Branching on symmetry in a 2-RDM bound: 10 electrons in 8 orbitals of CrF(OH)₂⁺ with its Cr–O5 bond stretched to 3.40 Å

CrF(OH)₂⁺, trigonal planar at the metal, with its Cr–O5 bond stretched from 1.76 to 3.40 Å. Bond lengths in Å: Cr–O3 1.76. We keep 10 electrons in 8 delocalized ROHF/def2-SVP orbitals of the triplet, named by their main parts, and freeze the other 40. Filled in the mean field: 1 = σ(Cr–O3), 2 = p(O5), 3 = p(O3) − σ(Cr–O5), 4 = p(O3) + σ(Cr–O5). Half filled: 5 = d(Cr), 6 = d′(Cr). Empty: 7 = σ*(Cr–O5), 8 = σ*(Cr–O3).

H = Σ h_pq E_pq + ½ Σ (pq|rs)(E_pq E_rs − δ_qr E_ps), where E_pq = a_p†a_q + b_p†b_q, and a and b annihilate up and down electrons. Our bounds are for this finite model, defined by these rounded integrals, with h_pq = h_qp, (pq|rs) = (qp|rs) = (rs|pq) and all others zero. Repulsion integrals under 15 were replaced by their mean field. All energies are in millihartree.
h11 = −4577, h22 = −3109, h33 = −4038, h44 = −3759, h55 = −4412, h66 = −4384, h77 = −3480, h88 = −3584, h13 = −8, h14 = 99, h15 = −2, h16 = −3, h17 = −19, h18 = 36, h34 = 103, h35 = 6, h36 = −3, h37 = 153, h38 = −34, h45 = 31, h46 = −43, h47 = −481, h48 = 145, h57 = 4, h58 = −1, h67 = −20, h68 = 3, h78 = 111
(11|11) = 778, (11|22) = 128, (11|33) = 576, (11|44) = 345, (11|55) = 404, (11|66) = 379, (11|77) = 238, (11|88) = 403, (22|22) = 812, (22|33) = 131, (22|44) = 309, (22|55) = 151, (22|66) = 156, (22|77) = 530, (22|88) = 157, (33|33) = 553, (33|44) = 351, (33|55) = 406, (33|66) = 399, (33|77) = 242, (33|88) = 374, (44|44) = 385, (44|55) = 445, (44|66) = 453, (44|77) = 364, (44|88) = 361, (55|55) = 826, (55|66) = 761, (55|77) = 313, (55|88) = 552, (66|66) = 828, (66|77) = 319, (66|88) = 534, (77|77) = 486, (77|88) = 268, (88|88) = 446
(13|13) = 49, (14|14) = 18, (18|18) = 77, (27|27) = 27, (34|34) = 112, (37|37) = 49, (45|45) = 16, (47|47) = 193, (48|48) = 15, (56|56) = 33, (68|68) = 19
(11|17) = 48, (11|18) = −122, (11|34) = 108, (11|37) = 33, (11|38) = 17, (11|47) = 137, (11|48) = −21, (11|78) = −40, (22|17) = −24, (22|34) = −40, (22|37) = 30, (22|47) = −238, (22|48) = −17, (22|67) = 18, (22|78) = 45, (33|17) = 28, (33|18) = −68, (33|34) = 88, (33|37) = 21, (33|47) = 139, (33|78) = −30, (44|18) = 19, (44|34) = −46, (44|37) = −33, (44|47) = 46, (44|48) = −21, (55|13) = 17, (55|14) = −50, (55|17) = −28, (55|18) = 92, (55|34) = −126, (55|37) = −114, (55|45) = −15, (55|46) = 21, (55|47) = 202, (55|48) = −37, (55|58) = −17, (55|67) = −15, (55|78) = −46, (66|13) = 15, (66|14) = −49, (66|17) = −29, (66|18) = 91, (66|34) = −138, (66|37) = −121, (66|45) = −16, (66|46) = 22, (66|47) = 205, (66|48) = −29, (66|67) = −18, (66|78) = −39, (77|17) = −21, (77|18) = 16, (77|34) = −52, (77|47) = −113, (77|48) = −24, (77|78) = 19, (88|14) = −27, (88|18) = 33, (88|34) = −54, (88|37) = −59, (88|47) = 137, (88|48) = −23, (88|78) = −33
(13|14) = 17, (14|18) = −17, (14|34) = 23, (14|37) = 19, (14|47) = −20, (17|18) = −25, (17|34) = 30, (17|37) = 16, (18|34) = −74, (18|37) = −46, (24|27) = −17, (34|37) = 67, (37|47) = −47, (47|78) = −38

We want a narrow window on the energy E of the lowest triplet. Does symmetry help more than further positivity conditions? The variational 2-RDM (two-electron reduced density matrix) lower bound, or bootstrap, is a semidefinite program. Its unknowns are the one- and two-body moments (expectation values), and it minimizes ⟨H⟩ under conditions that the true state meets. The moments that it finds, the minimizer, need not be those of any state. They can be taken real, and averaged over spin rotations and the changes of orbitals' signs that leave H unchanged. For an open shell, averaging over rotations makes the program smaller but the bound weaker. We start with the sum rules ⟨N⟩ = 10, ⟨E_pq N⟩ = 10⟨E_pq⟩ and ⟨S²⟩ = 2, and with ⟨O†O⟩ ≥ 0 for every O that removes two electrons (the P condition), adds two (Q) or moves one (G). Our plan from the start is to branch on a symmetry. In the first step we compare that with some cheap conditions, and then we set a target for the gap. At each later step we try further conditions, going on to larger ones, up to a limit, if none gains much. We shortlist them by their results, and from that list keep the cheapest that meets the target, or else the cheapest that gains at least half as much as the best.

For orbital 1, say, α1 = a1†a1, β1 = b1†b1, α1′ = 1 − α1, n1 = E11, m1 = 2 − n1, q1 = n1 − 1, S1 is its spin, and z1, s1 and d1 project on zero, single and double occupation. A configuration lists the number of electrons in each orbital. The upper bound comes from a trial state, here the lowest triplet eigenvector, at −24146.559. Its main configurations, with their weights rounded down, are 21211120 30.5%, 21221110 23.9%, 21211210 18.2%, 21221200 8.4%, 21201220 8.2%, 21221020 2.8%. Numbers are computed in floating point unless they are called proved. Proved bounds are rounded outwards. Unproved energies and gains can be off by 1 in their last digit, as we round them so that they add up. Working uses the printed numbers, an expectation value given without working uses the unrounded moments, and a 0 may be a small number rounded.

Step 1. P, Q and G give −24185.868, which leaves a gap of 39.309. We show a few of the moments, rounded, in units of 10⁻³. We mostly pick ones that differ a lot from the trial state's, or that a test below depends on.
moment | meaning | trial state | minimizer
q2 | excess electrons in p(O5) | 0 | 294
s2 | p(O5) singly occupied | 1000 | 703
S4·S5 | spin correlation of orbital 4 and d(Cr) | −61 | 78
S4·S7 | spin correlation of orbital 4 and σ*(Cr–O5) | −137 | −36
S5·S6 | spin correlation of d(Cr) and d′(Cr) | 110 | 169
E43 | an electron from orbital 3 to orbital 4 | 176 | 210
E74² | a pair from orbital 4 to σ*(Cr–O5) | 168 | −21
Against the trial state, the minimizer changes the terms of H that move no electrons by −61.44. Among the others, it saves most on moving a pair from orbital 4 to σ*(Cr–O5) (−36.49), then an electron from orbital 3 to orbital 4 (−12.65).

To find the numbered tests, we scan thousands of simple inequalities at the minimizer, and pick a few that it breaks, favouring short ones with a large estimated gain. For contrast, we sometimes add one that it meets.

(1) While d(Cr) holds one electron, the other orbitals have spin ½ or 3/2, to make 1 in all. Then S5·S = ½(S² + S5² − (S − S5)²) is 1 or −½. So S5·S ≤ s5.
⟨S5·S⟩ = ⟨¾ s5 + S1·S5 + S2·S5 + S3·S5 + S4·S5 + S5·S6 + S5·S7 + S5·S8⟩ = ¾(883) + 3 + 149 + 0 + 78 + 169 + (−75) + (−15) ≈ 971
⟨s5 − S5·S⟩ = 883 − 971 = −88, which is impossible. The trial state gives 22.1. Mixing in 88/110.1 ≈ 80% of the trial state would repair it, so alone it can close at most that much of the gap.

Erdahl's T1 condition is ⟨O†O + OO†⟩ ≥ 0 for any sum O of products of three annihilators. The three-body terms cancel. T2 is like T1, but for products of a creator followed by two annihilators. T2′ extends T2 by letting each of its two squares add its own single annihilators, on any of the same orbitals, to O. Braces limit O to some orbitals. Three sets in braces give the orbitals for each of O's three factors. Doublet or quartet limits O to that spin.
A condition's cost is its number of Lagrange multipliers: one for an equation or inequality, and r(r + 1)/2 for each spin block with r rows, which makes 6304 for P, Q and G. Its least eigenvalue is that of its matrix at the current minimizer, in the moments' units, with a row for each distinct product of operators. Its gain is the rise in the bound when we add it and solve again.
To search for good orbitals for a type of condition, we estimate the gains of many choices, solve with up to three of the most promising, and list the best. Other candidates may just take the orbitals of a numbered test. In all we solve with 7 conditions, and list 5.
condition | cost | least eigenvalue | gain
(1) alone | 1 | – | 0.303
(1) for every choice of orbitals | 8 | – | 0.303
quartet T1 on {1,4,5,7,8} | 55 | −5.6 | 0.437
T2 on {4,5,6,7}†{5}{5,6} | 88 | −80 | 3.003
T2′ on {4,6,7}†{5}{5,6,7} | 297 | −101 | 4.057

Now consider symmetry. Every term of H changes the number of electrons in {2} by an even amount, so an eigenstate can be taken to have a definite parity there, which is that of the number of singly occupied orbitals.
{2} is odd in the trial state, which requires −1 + s2 = 0. The minimizer has ⟨−1 + s2⟩ = −1000 + 703 = −297, which shows that it mixes in the other parity.

We can ask that a few orbitals have a positive reduced density matrix, with only the electron numbers and spins that the other orbitals can complete. Its higher moments are new unknowns, shared with any other condition on those orbitals.
We can add the density matrix of such a set with both parities, or branch: solve once with only its even states and once with only its odd ones, and take the lower of the two bounds.
orbitals | both parities | even | odd | gain
{2} | −24185.868 | −24137.498 | −24151.122 | 34.746
As planned, we branch on {2}, which gains more than the best of the conditions above, though we put a low cap on their cost. Adding all of T1 instead would gain 12.349 at a cost of 15792. The even branch is already above the trial state, so only the odd one needs more work, and its gap is 4.563. We set a target of 0.4. From now on, a density matrix keeps only the states that can occur in that branch.

Step 2. The unit is now 10⁻⁴.
moment | meaning | trial state | minimizer
d8 | σ*(Cr–O3) doubly occupied | 29 | 66
S2·S4 | spin correlation of p(O5) and orbital 4 | −1295 | −1654
S4·S5 | spin correlation of orbital 4 and d(Cr) | −612 | −349
S5·S8 | spin correlation of d(Cr) and σ*(Cr–O3) | −11 | −125
E74² | a pair from orbital 4 to σ*(Cr–O5) | 1683 | 1573

The negative eigenvalues of the whole T1 matrix, over spin orbitals, add up to −2889 in those units, with most weight on products of the orbitals 456 (7%), 245 (6%), 158 (5%) and 246 (4%). Those of T2 add up to −11449, led by 6†26 (2%), 5†24 (2%), 4†25 (2%) and 8†58 (2%).

(2) An orbital that is empty or doubly occupied acts as a spin ½ (Anderson's pseudospin), which adding a pair flips. W = ¼[(n4 − 1)(n5 − 1) − (E45² + E54²)] is a product of the pseudospins of orbital 4 and d(Cr). It is ¼ or −¾ if neither is singly occupied, and otherwise 0. So W ≤ ¼(1 − s5).
⟨¼(1 − s5) − W⟩ = ⟨¼ − ¼ q5 − ¼ s5 + ¼ m4q5 + ½ E54²⟩ = 2500 − ¼(212) − ¼(9707) + ¼(133) + ½(−80) = 13.5, so it holds. The trial state gives 26.8.

(3) This tests the spins and occupations of σ(Cr–O3), d(Cr) and σ*(Cr–O3) with the T2 operators u = b8†a5a8 and v = b1†a1a5, writing (u,v) for ⟨u†v + vu†⟩.
(u,u) = ⟨α5α8β8′ + α5′α8′β8⟩ = ⟨½ n8 − d8 + ⅔ S5·S8⟩ = ½(308) − 66 + ⅔(−125) ≈ 4.7
(v,v) = ⟨α1β1′α5 + α1′β1α5′⟩ = ⟨½ m1 − z1 + ⅔ S1·S5⟩ = ½(195) − 38 + ⅔(27) = 77.5
(u,v) = ⟨a1†b8†b1a8⟩ = ⟨−⅔ S1·S8⟩ = −⅔(−77) ≈ 51
For O = 3u − 2v, (O,O) = 9(4.7) + 4(77.5) − 12(51) ≈ −260, which is impossible. The trial state gives 302. So alone it can close at most 260/562 ≈ 46% of the gap.

A density matrix has a row for each allowed state. Higher moments are chosen to make the least eigenvalue as large as possible, even where kept conditions share them.
We solve with 24 conditions, and list 12. From a long list like this one we also drop some at random, but never the best of all.
condition | cost | least eigenvalue | gain
(3) alone | 1 | – | 0.020
T2 on {1,2} | 39 | −2.9 | 0.000
density matrix of {1,5,8} | 104 | −1.9 | 0.062
quartet T2 on {1,3,4,6,7,8}†{1,8}{5,8} | 171 | −36 | 0.082
density matrix of {2,4,5,6} | 203 | −8.2 | 0.616
quartet T1 on {1,4,5,6,7,8} | 210 | −30 | 0.060
T2′ on {4,6,7}†{5}{5,6,7} | 297 | −8.4 | 0.011
quartet T1 on {1,3,4,5,6,7,8} | 630 | −34 | 0.104
T1 on {3,4,5,6,7} | 875 | −175 | 0.476
density matrices of {1,4,5,8} and {2,4,5,6} | 1061 | −8.2 | 1.032
quartet T1 | 1596 | −34 | 0.112
T2′ on {3,4,5,6,7,8}†{2}{4,5,6,7} | 2253 | −202 | 0.199
We keep the density matrix of {2,4,5,6}, and the gap falls to 3.947.

Step 3.
moment | meaning | trial state | minimizer
q5 | excess electrons in d(Cr) | −12 | 195
s5 | d(Cr) singly occupied | 9929 | 9705
S5·S8 | spin correlation of d(Cr) and σ*(Cr–O3) | −11 | −128
E74 | an electron from orbital 4 to σ*(Cr–O5) | −6426 | −6413
E43E73 | electrons from orbital 3 to orbital 4 and from orbital 3 to σ*(Cr–O5) | −120 | −218

The negative eigenvalues of T1 add up to −2014, led by 158 (8%), 358 (6%), 128 (5%) and 456 (5%). Those of T2 add up to −7127, led by 8†58 (4%), 6†38 (2%), 6†18 (2%) and 8†28 (2%).

A triangle inequality says that the probabilities of an occupation pattern on three spin orbitals and of its opposite have a nonnegative sum.
We solve with 16 conditions, and list 9.
condition | cost | least eigenvalue | gain
T2 on {1,5,8} | 423 | −23 | 0.034
T2′ on {1,5,8} | 606 | −23 | 0.039
density matrices of {1,4,5,8} and {2,4,5,6} | 1061 | −1.1 | 0.416
all triangle inequalities | 1120 | −5.7 | 0.003
quartet T2 on {1,4,5,7,8} | 1275 | −51 | 0.298
T2 on {1,4,5,8} | 2380 | −44 | 0.198
T1 on {3,4,5,6,7,8} | 2695 | −100 | 0.655
T1 on {1,3,6}{1,4,5,6,7,8}{3,4,5,6,7,8} | 4774 | −96 | 0.876
T2 on {1,2,3,4,5,6,7,8}†{5,8}{1,5,6,8} | 5476 | −80 | 0.376
We keep T1 on {3,4,5,6,7,8}, and the gap falls to 3.292.

Step 4.
moment | meaning | trial state | minimizer
q5 | excess electrons in d(Cr) | −12 | 129
S2·S3 | spin correlation of p(O5) and orbital 3 | −68 | 16
S5·S8 | spin correlation of d(Cr) and σ*(Cr–O3) | −11 | −89
E74 | an electron from orbital 4 to σ*(Cr–O5) | −6426 | −6443
E43E73 | electrons from orbital 3 to orbital 4 and from orbital 3 to σ*(Cr–O5) | −120 | −214
Against the trial state, the minimizer changes the terms of H that move no electrons by +9.56. Among the others, it saves most on moving an electron from orbital 4 to σ*(Cr–O5) (−3.69), then two electrons from orbital 3 to orbital 4 and σ*(Cr–O5) (−1.26), then an electron from σ(Cr–O3) to orbital 4 (−1.22).

The negative eigenvalues of T1 add up to −780, led by 158 (13%), 128 (9%), 238 (6%) and 236 (5%). Those of T2 add up to −4077, led by 8†58 (4%), 6†18 (3%), 4†18 (2%) and 5†18 (2%).

We solve with 15 conditions, and list 11.
condition | cost | least eigenvalue | gain
T2 on {1,4,8} | 423 | −4.9 | 0.015
density matrix of {1,4,7,8} | 858 | −0.55 | 0.405
all triangle inequalities | 1120 | 0 | 0.000
T1 on {1,4,5,6,7,8} | 2695 | −37 | 0.152
T1 on {1,3,6}{1,4,5,6,7,8}{3,4,5,6,7,8} | 4774 | −38 | 0.315
T1 on {1,3,4,5,6,7,8} | 6958 | −45 | 0.506
T2 on {1,3,4,7,8} | 9150 | −21 | 0.307
T2 on {1,3,4,5,6,7,8}†{1,4,6,8}{2,4,6,8} | 15526 | −57 | 0.524
all of T1 | 15792 | −52 | 0.582
T2′ on {1,3,4,6,7,8} | 30201 | −78 | 1.629
T2 on {1,2,3,4,5,6,7,8}†{1,4,6,8}{1,2,6,7,8} | 37204 | −57 | 0.815
We keep T2′ on {1,3,4,6,7,8}, and the gap falls to 1.663.

Step 5.
moment | meaning | trial state | minimizer
z1 | σ(Cr–O3) empty | 30 | 32
S1·S5 | spin correlation of σ(Cr–O3) and d(Cr) | −2 | 39
S2·S3 | spin correlation of p(O5) and orbital 3 | −68 | 9
S5·S8 | spin correlation of d(Cr) and σ*(Cr–O3) | −11 | −109
E81 | an electron from σ(Cr–O3) to σ*(Cr–O3) | 336 | 314

The negative eigenvalues of T1 add up to −519, led by 158 (19%), 128 (11%), 267 (8%) and 236 (6%). Those of T2 add up to −2091, led by 8†58 (7%), 5†18 (5%), 1†15 (3%) and 2†18 (3%).

(4) The spin of d(Cr) can couple to σ(Cr–O3) only while that holds one electron, and S1·S5 is −¾ in a singlet and ¼ in a triplet. So S1·S5 ≤ ¼ s1.
⟨¼ s1 − S1·S5⟩ = ¼(117) − 39 = −9.75, which is impossible. The trial state gives 29.5. So alone it can close at most 9.75/39.25 ≈ 25% of the gap.

condition | cost | least eigenvalue | gain
(4) alone | 1 | – | 0.006
density matrix of {1,5} | 15 | −5.0 | 0.007
all of T1 | 15792 | −52 | 0.205
quartet T2 | 25200 | −35 | 0.175
T2′ on {1,4,5,6,7,8} | 30201 | −53 | 0.389
T2′ on {1,2,3,4,5,6,7,8}†{1,4,5,6,7}{4,5,6,7,8} | 48876 | −57 | 0.600
T2′ on {1,3,4,5,6,7,8} | 74781 | −77 | 1.009
We keep T2′ on {1,2,3,4,5,6,7,8}†{1,4,5,6,7}{4,5,6,7,8}, and the gap falls to 1.063.

Step 6.
moment | meaning | trial state | minimizer
s5 | d(Cr) singly occupied | 9929 | 9876
S2·S3 | spin correlation of p(O5) and orbital 3 | −68 | 9
S2·S7 | spin correlation of p(O5) and σ*(Cr–O5) | −489 | −385
E74 | an electron from orbital 4 to σ*(Cr–O5) | −6426 | −6425
E81 | an electron from σ(Cr–O3) to σ*(Cr–O3) | 336 | 322

The negative eigenvalues of T1 add up to −55, led by 238 (29%), 128 (13%), 126 (8%) and 358 (7%). Those of T2 add up to −477, led by 3†23 (8%), 3†12 (4%), 1†23 (4%) and 2†38 (3%).

condition | cost | least eigenvalue | gain
quartet T1 | 1596 | −0.06 | 0.000
quartet T2 | 25200 | −3.2 | 0.030
T2′ on {1,3,4,5,6,7,8} | 74781 | −22 | 0.411
T2′ on {2,3,4,5,6,7,8} | 74781 | −48 | 0.386
We keep T2′ on {1,3,4,5,6,7,8}, and the gap falls to 0.652.

We stop here, at our limit of six steps.

The bound falls short of the target. Without branching, the same additions and the density matrix of {2} with both parities would leave 14.811. For comparison, the odd branch would leave 2.964 with all of T1 at a cost of 15792, or 0.368 with all of T2′ at a cost of 164856.

For the member of the multiplet with Sz = S, which S₊ annihilates, instead of the average over rotations, P, Q and G alone would cost 18200 and leave an energy gap of 22.316.

For the conditions that we kept, the Lagrange multipliers write H as a constant plus terms with nonnegative expectation values (a sum-of-squares certificate, too long to print). Rounding them and the trial state, checking in exact arithmetic and rounding the result outwards proves that the even branch is at least −24137.498, and that −24147.212 ≤ E ≤ −24146.559.
Evaluating the certificate in the trial state shows where the remaining gap is, rounded so as to add up: 0.060 in Q, 0.157 in G, 0.068 in the density matrix of {2,4,5,6}, 0.010 in T1 on {3,4,5,6,7,8}, 0.003 in T2′ on {1,2,3,4,5,6,7,8}†{1,4,5,6,7}{4,5,6,7,8} and 0.354 in T2′ on {1,3,4,5,6,7,8}. The other conditions have under 0.001 each.